Critical couplings of the finite-range well r⁴(1 − r²), from Birman–Schwinger traces

In the continuum in three dimensions, H = −∇² − g v(r) (ħ = 1, mass ½), with v(r) = r⁴(1 − r²) for r < 1 and v = 0 beyond. Bound states with ℓ = 3 appear at couplings g₁ < g₂ < …. Bound the first two from the sums Tₙ = Σⱼ gⱼ⁻ⁿ, then repeat for ℓ = 4 and for ℓ = 5.

Bounds are rounded outwards (lower ones down, upper ones up). Percentages come from the printed numbers.

At zero energy the radial function is r³f, with f″ + 8f′/r = −g v f and f(0) = 1. It joins 1/r⁴ at r = 1 when the Jost function D(g) = f(1) + f′(1)/7 vanishes. In f = Σ(−g)ⁿfₙ, with f₀ = 1, the step from v fₙ to fₙ₊₁ turns r^p into r^(p+2)/((p + 2)(p + 9)). With D = Σ(−g)ⁿdₙ, so that dₙ₊₁ = ∫₀¹ r v fₙ dr/7:

v f₀ = r⁴ − r⁶
f₁ = r⁶/78 − r⁸/120
d₁ = 1/42 − 1/56 = 1/168 ≈ 0.005952381
v f₁ = r¹⁰/78 − 11r¹²/520 + r¹⁴/120
f₂ = r¹²/17784 − 11r¹⁴/152880 + r¹⁶/44160
d₂ = 1/6552 − 11/50960 + 1/13440 = 41/3669120 ≈ 0.00001117434
d₃ ≈ 1.015900×10⁻⁸, d₄ ≈ 5.427041×10⁻¹², d₅ ≈ 1.904483×10⁻¹⁵, d₆ ≈ 4.721592×10⁻¹⁹

Decimals are shown rounded, and later steps use unrounded values. D is the determinant Π(1 − g/gⱼ) of a positive kernel, so T₁ = d₁, T₂ = d₁T₁ − 2d₂, and so on by Newton's identities:

T₂ = 1/28224 − 41/1834560 = 1/76440 ≈ 0.00001308216
T₃ = 1/12841920 − 41/616412160 + 451531/14815466265600 = 269/6430323900 ≈ 4.183304×10⁻⁸
T₄ ≈ 2.490062×10⁻¹⁰ − 1.461845×10⁻¹⁰ + 6.047024×10⁻¹¹ − 2.170816×10⁻¹¹ ≈ 1.415838×10⁻¹⁰
T₅ ≈ 4.854242×10⁻¹³, T₆ ≈ 1.669812×10⁻¹⁵

Positivity means Tₙ^(−1/n) < g₁ < Tₙ₋₁/Tₙ. By Bonferroni's inequalities, the first zero of D cut off at order n is a lower bound for odd n and an upper one for even n. A validated node count gives 290.35032 < g₁ < 290.35033, and brackets give each printed bound's relative error, from the middle of that interval.

n | Tₙ^(−1/n) | Tₙ₋₁/Tₙ | zero at order n
1 | 168 (42%) | none | 168 (42%)
2 | 276 (4.9%) | 455 (57%) | none
3 | 288.0 (0.81%) | 313 (7.8%) | 273 (6.0%)
4 | 289.89 (0.16%) | 295.5 (1.8%) | 292.9 (0.88%)
5 | 290.252 (0.034%) | 291.7 (0.46%) | 290.17 (0.062%)
6 | 290.327 (0.0080%) | 290.71 (0.12%) | 290.3597 (0.0032%)

Four traces also define a 2×2 Ritz problem, (T₁ − gT₂)(T₃ − gT₄) = (T₂ − gT₃)², or g² − 2890.825g + 761738.6 = 0. Its roots G₁ ≈ 293.25 and G₂ ≈ 2597.6 give g₁ ≤ 293.3, 1.7 times closer than T₃/T₄, and g₂ ≤ 2598. Taking G₂⁻⁴ ≈ 2.20×10⁻¹⁴ out of T₄ raises that trace's bound from 289.898 to g₁ ≥ 289.910, which removes 2.7% of its error. Taking G₁⁻² ≈ 0.000011629 out of T₂ gives g₂ ≥ 829, which is 21% below the node count's g₂ ≈ 1045.1.

For ℓ = 4, the divisor is (p + 2)(p + 11) and D = f(1) + f′(1)/9:
v f₀ = r⁴ − r⁶
f₁ = r⁶/90 − r⁸/136
d₁ = 1/54 − 1/72 = 1/216 ≈ 0.004629630
v f₁ = r¹⁰/90 − 113r¹²/6120 + r¹⁴/136
f₂ = r¹²/22680 − 113r¹⁴/1970640 + r¹⁶/54400
d₂ = 1/9720 − 113/771120 + 1/19584 = 137/18506880 ≈ 7.402652×10⁻⁶
d₃ ≈ 5.993292×10⁻⁹, d₄ ≈ 2.926175×10⁻¹²
T₂ = 1/46656 − 137/9253440 = 23/3470040 ≈ 6.628166×10⁻⁶
T₃ = 23/749528640 − 137/3997486080 + 30307/1685606630400 = 853/59259608100 ≈ 1.439429×10⁻⁸
T₄ ≈ 6.6640233×10⁻¹¹ − 4.9066007×10⁻¹¹ + 2.7746724×10⁻¹¹ − 1.1704699×10⁻¹¹ ≈ 3.361625×10⁻¹¹
Then g² − 3855.883g + 1453896 = 0, so 415.3 ≤ g₁ ≤ 423.6 and, from T₂, 973 ≤ g₂ ≤ 3433.

For ℓ = 5, the divisor is (p + 2)(p + 13) and D = f(1) + f′(1)/11:
v f₀ = r⁴ − r⁶
f₁ = r⁶/102 − r⁸/152
d₁ = 1/66 − 1/88 = 1/264 ≈ 0.003787879
v f₁ = r¹⁰/102 − 127r¹²/7752 + r¹⁴/152
f₂ = r¹²/28152 − 127r¹⁴/2713200 + r¹⁶/65664
d₂ = 1/13464 − 127/1193808 + 1/26752 = 151/28651392 ≈ 5.270250×10⁻⁶
d₃ ≈ 3.842060×10⁻⁹, d₄ ≈ 1.725608×10⁻¹²
T₂ = 1/69696 − 151/14325696 = 25/6565944 ≈ 3.807526×10⁻⁶
T₃ = 25/1733409216 − 151/7563967488 + 83551/7248802176000 = 47/7852234500 ≈ 5.985557×10⁻⁹
T₄ ≈ 2.2672566×10⁻¹¹ − 2.0066612×10⁻¹¹ + 1.4553258×10⁻¹¹ − 6.902432×10⁻¹² ≈ 1.025678×10⁻¹¹
Then g² − 4978.611g + 2534152 = 0, so 558.8 ≤ g₁ ≤ 576 and, from T₂, 1126 ≤ g₂ ≤ 4404.

In these two cases node counts give g₁ ≈ 416.58 and 561.65, and g₂ ≈ 1268.8 and 1510.8, so g₂/g₁ goes from 3.60 to 3.05 and 2.69. Bargmann's 1/T₁ now falls short of g₁ by 48% and 53%, and T₂^(−1/2) by 6.8% and 8.8%. Since 576 < 829, the first ℓ = 5 level binds before the second ℓ = 3 level.